3-state Potts model on the kagome lattice, with J₁, J₂, J₃ and J₄

The infinite kagome lattice consists of the integer points (x, y) with x and y not both even, with metric R² = x² + xy + y². Each site has one of 3 colours s, and H = Σ J δ(sᵢ, sⱼ), counting each pair once, with couplings labelled by symmetry class.

class | R² | example | pairs per site
1 | 1 | (1,0) to (0,1) | 2
2 | 3 | (−1,0) to (0,1) | 2
3 | 4 | (0,1) to (2,1), a site at its midpoint | 2
4 | 7 | (3,0) to (0,1) | 4

Bound the ground-state energy per site, E₀, for (J₁, J₂, J₃, J₄) = (−10, 1, 2, 1), (6, 3, 5, 1), (−20, 9, 13, −7), (−6, −1, −1, 1), (10, 1, 1, −2) and (−8, 1, 5, 5).

With spatial averages P = ⟨δ(sᵢ, sⱼ)⟩, the energy per site is E = 2J₁P₁ + 2J₂P₂ + 2J₃P₃ + 4J₄P₄. An inequality that holds in every state of a small cluster can be averaged over all the cluster's symmetry images. That makes it a linear constraint on these moments in any configuration, periodic or not. Below, a, b, c, … are the values on a cluster's sites, in order, and brackets give the classes of their pairs. Each step adds a constraint that the last optimum violates, and minimizes E again. The steps were picked from a wider search, with the final certificate known.

For (−10, 1, 2, 1), E = −20P₁ + 2P₂ + 4P₃ + 4P₄. Term by term, E ≥ −20 at the moments (P₁, P₂, P₃, P₄) = (1, 0, 0, 0).
On the straight row a (0,1), b (1,1), c (2,1) [ab, bc in class 1; ac in 3], weights 1, −1, 1 give ⟨Σ N²⟩ = 3 − 4P₁ + 2P₃ ≥ 1, or L₁ = 1 − 2P₁ + P₃ ≥ 0. Here N is the total weight of the sites of one colour, and 3 integers with a given sum have the least Σ N² when as equal as possible. It was −1 at the last optimum; now linear programming gives E ≥ −16 at (1, 0, 1, 0).
On the triangle a (1,0), b (−2,1), c (0,1) [ac in 1; bc in 3; ab in 4], weights 1, 1, −1 give ⟨Σ N²⟩ = 3 − 2P₁ − 2P₃ + 2P₄ ≥ 1, or L₂ = 1 − P₁ − P₃ + P₄ ≥ 0. It was −1; now E ≥ −12 at (1, 0, 1, 1).
On (1,0), (−1,1), (0,1) [ac, bc in 1; ab in 2], weights 1, 1, −1 give ⟨Σ N²⟩ = 3 − 4P₁ + 2P₂ ≥ 1, or L₃ = 1 − 2P₁ + P₂ ≥ 0. It was −1; now E ≥ −34/3 at (2/3, 1/3, 1/3, 0).
On a (3,0), b (0,1), c (1,1), d (1,3) [bc in 1; ac in 2; cd in 3; ab, ad, bd in 4], weights 1, 1, −1, 1 give ⟨Σ N²⟩ = 4 − 2P₁ − 2P₂ − 2P₃ + 6P₄ ≥ 1+1, or L₄ = 1 − P₁ − P₂ − P₃ + 3P₄ ≥ 0. It was −1/3; now E ≥ −11 at (3/4, 1/2, 1/2, 1/4).
The certificate is E + 11 = 6L₁ + L₂ + 3L₃ + L₄, in which no term is negative. From above, a search of periodic cells suggests colour 1 at (1,−2), (0,−1), (1,−1), (2,−1), (−1,0), (1,0), (−2,1), (−1,1), (0,1), (1,1), (−1,2), (3,3); colour 2 at (3,−2), (7,0), (6,1), (7,1), (1,2), (−1,3), (0,3), (1,3), (2,3), (1,4), (0,5), (1,5); otherwise colour 3, with periods (4,4), (−4,8) (36-site 2√3×2√3 cell). Per cell 54 of 72, 36 of 72, 36 of 72 and 36 of 144 pairs are alike, which matches the optimum, so E₀ = −11.
Relative to the ordering energy (a uniformly random configuration’s energy minus this one’s), −10/3 + 11 = 23/3, the gap went 117%, 65%, 13%, 4.3%, 0, and dropping one constraint reopens it to 74% (L₁), 4.3% (L₂), 13% (L₃) or 4.3% (L₄). For general couplings the multipliers are −J₁ − 2J₂ − 2J₄ on L₁, (−3J₁ − 6J₂ − 6J₃ − 10J₄)/2 on L₂, (J₁ + 6J₂ + 2J₃ + 6J₄)/2 on L₃ and (J₁ + 2J₂ + 2J₃ + 6J₄)/2 on L₄. Varying J₄ alone, the proof holds for 2/3 ≤ J₄ ≤ 6/5. Below 2/3 the structure is beaten by colour 1 everywhere, with moments (1, 1, 1, 1). Above 6/5 it is beaten by colour 1 at (1,0), (0,1), (1,1), (2,1), (1,2); colour 2 at (2,−1), (3,0), (−1,2), (−1,3), (0,3); otherwise colour 3, with periods (4,−4), (2,4) (18-site cell), with moments (2/3, 1/3, 1/3, 1/9).

For (6, 3, 5, 1), E = 12P₁ + 6P₂ + 10P₃ + 4P₄. With L₁ to L₄, E ≥ 0 at (0, 0, 0, 0).
On a (1,0), b (−1,1), c (1,1), d (1,2) [ac, cd in 1; ab in 2; ad, bc in 3; bd in 4], unit weights give ⟨Σ N²⟩ = 4 + 4P₁ + 2P₂ + 4P₃ + 2P₄ ≥ 4+1+1, or L₅ = −1 + 2P₁ + P₂ + 2P₃ + P₄ ≥ 0. It was −1; now E ≥ 4 at (0, 0, 0, 1).
On the rectangle a (1,0), b (0,1), c (2,1), d (1,2) [ab, cd in 1; ac, bd in 2; ad, bc in 3], unit weights give ⟨Σ N²⟩ = 4 + 4P₁ + 4P₂ + 4P₃ ≥ 4+1+1, or L₆ = −1 + 2P₁ + 2P₂ + 2P₃ ≥ 0. It was −1; now E ≥ 5 at (0, 0, 1/2, 0).
On a (1,0), b (0,1), c (1,1), d (2,1) [ab, ac, bc, cd in 1; ad in 2; bd in 3], unit weights give ⟨Σ N²⟩ = 4 + 8P₁ + 2P₂ + 2P₃ ≥ 4+1+1, or L₇ = −1 + 4P₁ + P₂ + P₃ ≥ 0. It was −1/2; now E ≥ 16/3 at (1/6, 0, 1/3, 0).
On a (1,0), b (0,1), c (1,1), d (2,1), e (1,2) [ab, ac, bc, cd, ce, de in 1; ad, be in 2; ae, bd in 3], unit weights give ⟨Σ N²⟩ = 5 + 12P₁ + 4P₂ + 4P₃ ≥ 4+4+1, or L₈ = −1 + 3P₁ + P₂ + P₃ ≥ 0. It was −1/6; now E ≥ 11/2 at (1/4, 0, 1/4, 0).
The certificate is E − 11/2 = 4L₅ + (1/2)L₆ + L₈. Take colour 1 at (1,0), (3,0), (0,1), (0,3); colour 2 at (2,1), (3,1), (1,3), (2,3); otherwise colour 3, with periods (4,0), (0,4) (12-site 2×2 cell). Per cell 6 of 24, 6 of 24, 0 of 24 and 12 of 48 pairs are alike, and the moments are (1/4, 1/4, 0, 1/4), so E₀ = 11/2.
Relative to the ordering energy, 32/3 − 11/2 = 31/6, the gap went 106%, 29%, 9.7%, 3.2%, 0, and dropping one constraint reopens it to 19% (L₅), 3.2% (L₆) or 3.2% (L₈). The simpler choice of colour 1 where x − y ≡ 0 mod 3; colour 2 for 2; otherwise colour 3 (9-site √3×√3 cell) has moments (0, 1, 0, 0), so the certificate's nonzero term is L₆ = 1, and it lies (1/2)·1 = 1/2 above the lower bound.

For (−20, 9, 13, −7), E = −40P₁ + 18P₂ + 26P₃ − 28P₄. With L₁ to L₈, E ≥ −48 at (1/2, 0, 0, 1).
On (1,−1), (3,0), (0,1) [ac in 2; ab, bc in 4], weights 1, −1, 1 give ⟨Σ N²⟩ = 3 + 2P₂ − 4P₄ ≥ 1, or L₉ = 1 + P₂ − 2P₄ ≥ 0. It was −1; now E ≥ −34 at (1/2, 0, 0, 1/2).
The certificate is E + 34 = 20L₁ + 14L₉ + 4P₂ + 6P₃. Take colour 1 at (1,0), (0,1), (1,1); colour 2 at (1,2), (0,3), (1,3); otherwise colour 3, with periods (2,2), (−2,4) (9-site √3×√3 cell). Per cell 9 of 18, 0 of 18, 0 of 18 and 18 of 36 pairs are alike, which matches the optimum, so E₀ = −34.
Relative to the ordering energy, −8 + 34 = 26, the gap went 54%, 0, and dropping one constraint reopens it to 62% (L₁) or 54% (L₉). As P₁ = 1/2 − (1/2)L₁ + (1/2)P₃, any configuration within ε of E₀ has 1/2 − (1/40)ε ≤ P₁ ≤ 1/2 + (1/12)ε.

For (−6, −1, −1, 1), E = −12P₁ − 2P₂ − 2P₃ + 4P₄. With L₁ to L₉, E ≥ −12 at (1, 1, 1, 1).
The certificate is E + 12 = 2L₁ + 4L₂ + 4(1 − P₁) + 2(1 − P₂). Take colour 1 everywhere. Per cell 6 of 6, 6 of 6, 6 of 6 and 12 of 12 pairs are alike, which matches the optimum, so E₀ = −12.
Relative to the ordering energy, −4 + 12 = 8, dropping one constraint reopens the gap to 13% (L₁) or 17% (L₂). For general couplings the multipliers are 2J₃ + 4J₄ on L₁, 4J₄ on L₂, −2J₁ − 4J₃ − 12J₄ on (1 − P₁) and −2J₂ on (1 − P₂). Varying J₂ alone, the proof holds for J₂ ≤ 0.

For (10, 1, 1, −2), E = 20P₁ + 2P₂ + 2P₃ − 8P₄. With L₁ to L₉, E ≥ −6 at (0, 1, 0, 1).
On (−1,−1), (1,0), (0,1) [bc in 1; ab, ac in 4], weights −1, 1, 1 give ⟨Σ N²⟩ = 3 + 2P₁ − 4P₄ ≥ 1, or L₁₀ = 1 + P₁ − 2P₄ ≥ 0. It was −1; now E ≥ −2 at (0, 0, 1, 1/2).
On a (1,−1), b (3,0), c (0,1), d (1,1), e (2,1), with [ab] for δ(a, b), add these lines, whose means follow the arrows:
  2([be] + [cd] + [de]) → 6P₁
  −[ac] → −P₂
  −2[ad] → −2P₃
  −([ab] + [bc]) − 2[ae] → −4P₄
Over 3⁵ states the least sum is −3, so L₁₁ = 3 + 6P₁ − P₂ − 2P₃ − 4P₄ ≥ 0. It was −1, but (0, 1, 0, 1/2) still reaches −2.
On (−1,0), (0,1), (1,1) [bc in 1; ab in 2; ac in 4], weights −1, 1, 1 give ⟨Σ N²⟩ = 3 + 2P₁ − 2P₂ − 2P₄ ≥ 1, or L₁₂ = 1 + P₁ − P₂ − P₄ ≥ 0. It was −1/2; now E ≥ −32/21 at (1/21, 11/21, 1/3, 11/21).
On a (0,−1), b (1,−1), c (−1,0), d (1,0), e (−2,1), f (−1,1), g (0,1), k (1,1), l (−1,2), add:
  4([ab] + [ac] + [bd] + [fg]) + 3([cf] + [dg] + [ef] + [fl] + [gk] + [gl]) + 2([ce] + [dk]) → 38P₁
  [cg] + [df] + [el] + [kl] → 4P₂
  [cl] + [dl] + [eg] + [fk] → 4P₃
  −2([ak] + [al] + [be] + [bl] + [ck] + [de]) → −12P₄
Over 3⁹ states the least sum is 0, so L₁₃ = 19P₁ + 2P₂ + 2P₃ − 6P₄ ≥ 0. It was −11/21; now E ≥ −1 at (3/41, 22/41, 31/82, 22/41).
The certificate is E + 1 = L₁₀ + L₁₃. Take colour 1 at (1,−2), (3,−1), (0,1), (1,2), (2,3), (3,5); colour 2 at (3,−2), (0,−1), (1,0), (2,1), (3,1), (0,3), (3,3), (1,4), (2,5); otherwise colour 3, with periods (4,0), (−4,8) (24-site cell). Per cell 4 of 48, 24 of 48, 16 of 48 and 52 of 96 pairs are alike, and the moments are (1/12, 1/2, 1/3, 13/24), so E₀ = −1.
Relative to the ordering energy, 16/3 + 1 = 19/3, the gap went 79%, 16%, 16%, 8.3%, 0, and dropping one constraint reopens it to 4.5% (L₁₀) or 8.3% (L₁₃). The simpler choice of colour 1 where 2x + y ≡ 1 mod 4; colour 2 for 3; otherwise colour 3 (6-site cell) has moments (0, 1/3, 2/3, 1/3), so the certificate's nonzero term is L₁₀ = 1/3, and it lies 1/3 above the lower bound.

For (−8, 1, 5, 5), E = −16P₁ + 2P₂ + 10P₃ + 20P₄. With L₁ to L₁₃, E ≥ −8 at (1/2, 0, 0, 0).
On the rectangle a (2,−1), b (3,0), c (0,1), d (1,2) [ab, cd in 2; ac, bd in 3; ad, bc in 4], unit weights give ⟨Σ N²⟩ = 4 + 4P₂ + 4P₃ + 4P₄ ≥ 4+1+1, or L₁₄ = −1 + 2P₂ + 2P₃ + 2P₄ ≥ 0. It was −1; now E ≥ −7 at (1/2, 1/2, 0, 0).
On a (1,−2), b (−1,−1), c (0,−1), d (1,−1), e (2,−1), f (−1,0), g (1,0), k (−2,1), l (−1,1), m (0,1), o (1,1), p (−1,2), add:
  [cd] + [cf] + [dg] + [fl] + [gm] + [lm] − 4([ac] + [ad] + [bc] + [bf] + [de] + [eg] + [fk] + [go] + [kl] + [lp] + [mo] + [mp]) → −42P₁
  5([ab] + [ae] + [bk] + [eo] + [kp] + [op]) − 3([cg] + [cl] + [df] + [dm] + [fm] + [gl]) → 12P₂
  3([af] + [ag] + [bd] + [bl] + [ce] + [ck] + [do] + [em] + [fp] + [gp] + [km] + [lo]) → 36P₃
  4([al] + [am] + [bg] + [bm] + [co] + [cp] + [dk] + [dp] + [ef] + [el] + [fo] + [gk]) → 48P₄
Over 3¹² states the least sum is −12, so L₁₅ = 2 − 7P₁ + 2P₂ + 6P₃ + 8P₄ ≥ 0. It was −1/2; now E ≥ −408/67 at (42/67, 17/67, 17/67, 3/67).
On a (1,−1), b (2,−1), c (1,0), d (3,0), e (−1,1), f (0,1), g (2,1), k (3,1), l (−1,2), m (1,2), o (0,3), p (1,3), add:
  −2([ac] + [ef] + [gk] + [mp]) → −8P₁
  [bd] + [lo] − 3([cg] + [fm]) → −4P₂
  −([bf] + [cl] + [dm] + [go]) → −4P₃
  2([ag] + [al] + [be] + [ck] + [dp] + [em] + [fp] + [ko]) + [bm] + [co] + [df] + [gl] → 20P₄
Over 3¹² states the least sum is −6, so L₁₆ = 3 − 4P₁ − 2P₂ − 2P₃ + 10P₄ ≥ 0. It was −5/67; now E ≥ −73/12 at (7/12, 3/8, 1/6, 1/24).
On the sites of L₁₅, add:
  −4([ac] + [ad] + [bc] + [bf] + [de] + [eg] + [fk] + [go] + [kl] + [lp] + [mo] + [mp]) → −48P₁
  4([ab] + [ae] + [bk] + [eo] + [kp] + [op]) − 3([cg] + [cl] + [df] + [dm] + [fm] + [gl]) → 6P₂
  3([af] + [ag] + [bd] + [bl] + [ce] + [ck] + [do] + [em] + [fp] + [gp] + [km] + [lo]) → 36P₃
  3([al] + [am] + [bg] + [bm] + [co] + [cp] + [dk] + [dp] + [ef] + [el] + [fo] + [gk]) → 36P₄
Over 3¹² states the least sum is −18, so L₁₇ = 3 − 8P₁ + P₂ + 6P₃ + 6P₄ ≥ 0. It was −1/24; now E ≥ −97/16 at (9/16, 3/8, 5/32, 1/32).
On the sites of L₁₅, add:
  2([cd] + [cf] + [dg] + [fl] + [gm] + [lm]) − 4([ac] + [ad] + [bc] + [bf] + [de] + [eg] + [fk] + [go] + [kl] + [lp] + [mo] + [mp]) → −36P₁
  4([ab] + [ae] + [bk] + [eo] + [kp] + [op]) − 3([cg] + [cl] + [df] + [dm] + [fm] + [gl]) → 6P₂
  5([af] + [ag] + [bd] + [bl] + [ce] + [ck] + [do] + [em] + [fp] + [gp] + [km] + [lo]) → 60P₃
  5([al] + [am] + [bg] + [bm] + [co] + [cp] + [dk] + [dp] + [ef] + [el] + [fo] + [gk]) → 60P₄
Over 3¹² states the least sum is −6, so L₁₈ = 1 − 6P₁ + P₂ + 10P₃ + 10P₄ ≥ 0. It was −1/8; now E ≥ −588/97 at (56/97, 34/97, 17/97, 7/194).
The certificate is E + 588/97 = (131/97)L₁₅ + (59/97)L₁₆ + (99/194)L₁₇ + (1/194)L₁₈. Take colour 1 where 4x − y ≡ 0, 1, 2, 5, 6, 17, 18 mod 21; colour 2 for 3, 4, 7, 8, 9, 12, 13; otherwise colour 3 (63-site √21×√21 cell). Per cell 72 of 126, 36 of 126, 18 of 126 and 18 of 252 pairs are alike, and the moments are (4/7, 2/7, 1/7, 1/14), so −588/97 ≤ E₀ ≤ −40/7. The gap, (59/97)·(4/7) = 236/679, comes from L₁₆ = 4/7. The search did not close it.
Relative to the ordering energy, 16/3 + 40/7 = 232/21, the gap went 21%, 12%, 3.4%, 3.3%, 3.2%, 3.1%, and dropping one constraint widens it to 4.3% (L₁₅), 3.4% (L₁₆), 3.3% (L₁₇) or 3.2% (L₁₈). The simpler choice of colour 1 where 4x − y ≡ 0, 1, 2, 5, 6, 17 mod 20; colour 2 for 7, 10, 11, 12, 15, 16; otherwise colour 3 (30-site cell) has moments (3/5, 7/30, 7/30, 1/12), so the certificate's nonzero terms are L₁₅ = 1/3, L₁₆ = 1/2, L₁₇ = 1/3 and L₁₈ = 4/5, and it lies (131/97)·(1/3) + (59/97)·(1/2) + (99/194)·(1/3) + (1/194)·(4/5) = 1351/1455 above the lower bound.

The searches whose results were kept took 2 s.